When does a Dirac level dive? Critical couplings of the softened Coulomb field 1/(r⁴ + 0.00000256)^(1/4) in two dimensions

In the continuum in two dimensions (ħ = c = 1, unit mass), the radial Dirac equations are G′ + κG/r = (1 + E − V)F and F′ − κF/r = (1 − E + V)G. Here V = −ζf, with f = 1/(r⁴ + 0.00000256)^(1/4). For κ = −1/2, 1/2 and −3/2, bound the ζ at which the lowest level reaches the lower continuum, E = −1. Errors are relative to that ζ.

Bounds are rounded outwards (lower ones down, upper ones up). Errors come from the printed numbers.

At E = −1, eliminating F leaves the form ∫[(G′ + κG/r)²/(ζf) + (2 − ζf)G²] dr, which is positive until the level dives. Completing the square with any y(r) gives ζ ≥ inf L, where L = (2 + y′ − 2κy/r)/((1 + y²)f). Setting the form to zero for a trial G, with averages in G², gives ζ ≤ (1 + √(1 + PK))/P, with P = ⟨f⟩ and K = ⟨(G′/G + κ/r)²/f⟩. From a simple start, and with coefficients from convex optimization, each step adds the term that does best and can be rounded and proved in interval arithmetic, with near ties going to the shorter formula. A few of the others, picked by rank, are compared with it, using unrounded and uncertified optima. The tables give L at a few radii, the lower bound's error, and the time to round and prove it. Errors are measured from the middle of a validated node count's interval.

Take κ = −1/2.
1. With y = 0.9, L = (2 + 0.9/r)/(1.81f) ≥ 0.588, tightest at r ≈ 0.065.
2. Adding 1/(0.1 + r) removes 85% of the error. That gain would be 95% as large with ln(1 + 20r) and 52% with r/(0.04 + r²). With y = 1.63 − 0.163/(0.1 + r), y′ + y/r = 1.63/r − 1.63/(r(1 + 10r)²) and L ≥ 0.845, tightest at r ≈ 0.052 and 0.23.
3. Adding r/(0.0004 + r²) removes 32% of the error. That gain would be 94% as large with r e^(−50r) and 43% with 1/(0.05 + r). With y = 1.6 − 0.158/(0.1 + r) − 0.0029r/(0.0004 + r²), y′ + y/r = 1.6/r − 1.58/(r(1 + 10r)²) − 14.5/(1 + 2500r²)² and L ≥ 0.859, tightest at r ≈ 0.048 and 0.23.
4. Adding r e^(−5r) removes 57% of the error. That gain would be 76% as large with √r and 6.4% with r/(0.25 + r²). With y = 2.04 − 0.2/(0.1 + r) − 0.00396r/(0.0004 + r²) − 3.08r e^(−5r), y′ + y/r = 2.04/r − 2/(r(1 + 10r)²) − 19.8/(1 + 2500r²)² + 3.08(5r − 2)e^(−5r) and L ≥ 0.876, tightest at r ≈ 0.0085, 0.056, 0.19 and 0.50.
A node count gives 0.8887 < ζ < 0.8888.
step | L(0.01) | L(0.041) | L(0.11) | L(0.33) | L(1) | error | time
1 | 2.035 | 0.637 | 0.621 | 0.862 | 1.602 | 34% | 20 ms
2 | 1.187 | 0.856 | 0.860 | 0.859 | 1.132 | 4.9% | 50 ms
3 | 0.877 | 0.863 | 0.875 | 0.871 | 1.152 | 3.3% | 0.1 s
4 | 0.883 | 0.887 | 0.880 | 0.879 | 0.937 | 1.4% | 0.2 s
G = √r e^(−5.6r) has P ≈ 8.74326 and K = ⟨5.6²/f⟩ ≈ 5.66014, so ζ ≤ 0.928 (4.4%).

Take κ = 1/2.
1. With y = −0.9, L = (2 + 0.9/r)/(1.81f) ≥ 0.58, tightest at r ≈ 0.065.
2. Adding 1/√r removes 81% of the error. That gain would be 95% as large with 1/r. With y = 0.8 − 0.446/√r, y′ − y/r = −0.8/r + 0.669/r^(3/2) and L ≥ 1.02, tightest at r ≈ 0.043 and 0.30.
3. Adding r/√(0.01 + r²) removes 59% of the error. That gain would be 75% as large with e^(−100r). With y = 3 − 0.79/√r − 1.603r/√(0.01 + r²), y′ − y/r = −3/r + 1.185/r^(3/2) + 1603r²/(1 + 100r²)^(3/2) and L ≥ 1.081, tightest at r ≈ 0.047 and 0.50.
A node count gives 1.1229 < ζ < 1.1230.
step | L(0.008) | L(0.035) | L(0.09) | L(0.27) | L(1) | error | time
1 | 2.53 | 0.69 | 0.60 | 0.80 | 1.60 | 48% | 10 ms
2 | 1.81 | 1.04 | 1.10 | 1.02 | 1.66 | 9.2% | 40 ms
3 | 1.406 | 1.091 | 1.085 | 1.142 | 1.280 | 3.7% | 0.1 s
G = r^(3/2) e^(−10r) has P ≈ 6.48679 and K = ⟨(2/r − 10)²/f⟩ ≈ 7.53946, so ζ ≤ 1.25 (11%). G = r^(5/2) e^(−14r^(1/3)) has P ≈ 5.20189 and K = ⟨(3/r − 14/(3r^(2/3)))²/f⟩ ≈ 4.44959, so ζ ≤ 1.137 (1.3%).

Take κ = −3/2.
1. With y = 0.9, L = (2 + 2.7/r)/(1.81f) ≥ 1.6, tightest at r ≈ 0.081.
2. Adding 1/(0.1 + r) removes 85% of the error. That gain would be 95% as large with ln(1 + 50r). With y = 1.66 − 0.158/(0.1 + r), y′ + 3y/r = 4.98/r − 1.58(3 + 20r)/(r(1 + 10r)²) and L ≥ 1.804, tightest at r ≈ 0.056 and 0.31.
3. Adding r/(0.0004 + r²) removes 36% of the error. That gain would be 98% as large with r e^(−50r). With y = 1.5 − 0.102/(0.1 + r) − 0.0155r/(0.0004 + r²), y′ + 3y/r = 4.5/r − 1.02(3 + 20r)/(r(1 + 10r)²) − 155(1 + 1250r²)/(1 + 2500r²)² and L ≥ 1.817, tightest at r ≈ 0.048 and 0.23.
A node count gives 1.83967 < ζ < 1.83968.
step | L(0.02) | L(0.06) | L(0.13) | L(0.3) | L(0.8) | error | time
1 | 3.07 | 1.63 | 1.64 | 1.82 | 2.38 | 13% | 10 ms
2 | 2.342 | 1.806 | 1.837 | 1.804 | 1.938 | 1.9% | 50 ms
3 | 1.841 | 1.824 | 1.831 | 1.824 | 2.029 | 1.2% | 0.2 s
G = r^(3/2) e^(−13r) has P ≈ 8.25926 and K = ⟨13²/f⟩ ≈ 26.1512, so ζ ≤ 1.905 (3.6%). G = r^(5/2) e^(−16r^(1/3)) has P ≈ 7.464899 and K = ⟨(1/r − 16/(3r^(2/3)))²/f⟩ ≈ 21.77952, so ζ ≤ 1.8474 (0.42%).

The local and trial bounds alone prove that κ = −1/2 dives before κ = 1/2, and prove that κ = 1/2 dives before κ = −3/2.